A nuclear rotor with two frozen quasiparticles at spin 9: bounds from sums of squares

A rigid core with rotational constants a_k = 5, 3, 2 carries a fixed angular momentum j = (9/2, 0, 9/2). Its energy is Σ a_k (S_k − j_k)², less the constant 141.75. On the 19 states of S = 9, with [S_x, S_y] = iS_z,
H = 5 S_x² + 3 S_y² + 2 S_z² − 45 S_x − 18 S_z.
Bound the lowest eigenvalue E.

Bounds are rounded outwards (lower ones down, upper ones up). Gaps and percentages come from the printed numbers, unless stated otherwise.

A coherent state along the unit vector n has ⟨S_x²⟩ = 76.5 n_x² + 4.5, so ⟨H⟩ = 382.5 n_x² + 229.5 n_y² + 153 n_z² − 405 n_x − 162 n_z + 45. At n = (0.61, 0, √0.6279), E ≤ −92.022. At the unrounded minimum the curvatures of ⟨H⟩/S are 39.72 and 54.72, so harmonic fluctuations would lower its −92.0221 by (√54.72 − √39.72)²/4, to −92.3218 (uncertified). With m the projection on the unrounded best n, the states m = 8 and 7 lie 47.2 and 93.8 above m = 9, and |⟨9|H|7⟩| ≈ 5.46. Mixing m ≥ 7 gives E ≤ −92.3436, m ≥ 5 gives E ≤ −92.3535 and m ≥ 1 gives E ≤ −92.3537.

Berezin–Lieb. H is an integral over coherent-state projectors, which resolve the identity, of a function found by S_x → 10 n_x and S_x² → 10·10.5 n_x² − 5. So E is at least that function's minimum on the sphere. The function is 525 n_x² + 315 n_y² + 210 n_z² − 450 n_x − 180 n_z − 50. Adding −103.95 (n² − 1) and completing squares, E ≥ −50 + 103.95 − 225²/421.05 − 90²/106.05 ≥ −142.665.

Real squares. Adding −0.84 times the Casimir S_x² + S_y² + S_z² = 90 gives H − 75.6 = 4.16 S_x² + 2.16 S_y² + 1.16 S_z² − 45 S_x − 18 S_z. Completing each square, E ≥ 75.6 − 22.5²/4.16 − 9²/1.16 ≥ −115.923. Equality would need the sharp values S_x ≈ 5.41, S_y = 0 and S_z ≈ 7.76, against ΔS_x ΔS_y ≥ |⟨S_z⟩|/2 ≈ 3.88.

Complex squares are positive too, and bring in the commutators:
A = 4.0706 S_x + 2.704 iS_y − 22.229, A†A = 16.56978436 S_x² + 7.311616 S_y² − 180.9707348 S_x − 11.0069024 S_z + 494.128441,
B = 1.0706 S_z − 0.542 iS_y − 7.648, B†B = 0.293764 S_y² + 1.14618436 S_z² − 0.5802652 S_x − 16.3758976 S_z + 58.491904.
With −0.9294 times the Casimir,
H − 83.646 = 4.0706 S_x² + 2.0706 S_y² + 1.0706 S_z² − 45 S_x − 18 S_z = A†A/4.0706 + B†B/1.0706 + r S_y² − 22.229²/4.0706 − 7.648²/1.0706,
where r = 2.0706 − 2.704²/4.0706 − 0.542²/1.0706 ≈ 7.0×10⁻⁶ > 0. So E ≥ 83.646 − 22.229²/4.0706 − 7.648²/1.0706 ≥ −92.379.

Diagonalization gives E ≤ −92.353781, which is about 0.332 below the best coherent state's −92.0221. Gaps are shares of that 0.332. The ground state's unrounded moments give ⟨A†A/4.0706⟩ ≈ 0.0053, ⟨B†B/1.0706⟩ ≈ 0.019 and ⟨r S_y²⟩ ≈ 3.7×10⁻⁵. The harmonic estimate is too high by 9.6%. The best sums of squares of polynomials of degree d in the spin give these bounds, beside the (uncertified) moments of their dual solutions. Each row has its own certificate, which isn't printed, so d = 1 can beat the rounded squares above.
d | operators | E ≥ | gap | ⟨S_x²⟩ | ⟨S_y²⟩ | ⟨S_z²⟩ | ⟨S_x⟩ | ⟨S_z⟩ | time
1 | 4 | −92.378230 | 7.4% | 32.19 | 5.38 | 52.43 | 5.46 | 7.14 | 20 ms
2 | 9 | −92.353782 | 0.00030% | 32.24 | 5.31 | 52.45 | 5.46 | 7.14 | 50 ms
exact | – | −92.353782 | – | 32.24 | 5.31 | 52.45 | 5.46 | 7.14 | –

For other spins, with the linear terms multiplied by S/9, the energy, that scale and each method's gap are below. The row S = 9 uses the figures above, and the others unrounded ones.
S | E ≤ | scale | Berezin–Lieb | real squares | d = 1 | d = 2
2 | 0.663 | 0.0314 | 40196% | 15612% | 57% | ≤0.01%
9/2 | −15.446 | 0.140 | 18676% | 8275% | 16% | ≤0.01%
9 | −92.353 | 0.332 | 15154% | 7099% | 7.4% | 0.00030%
18 | −430.913 | 0.714 | 13841% | 6671% | 3.6% | ≤0.01%
36 | −1847.002 | 1.48 | 13254% | 6481% | 1.7% | ≤0.01%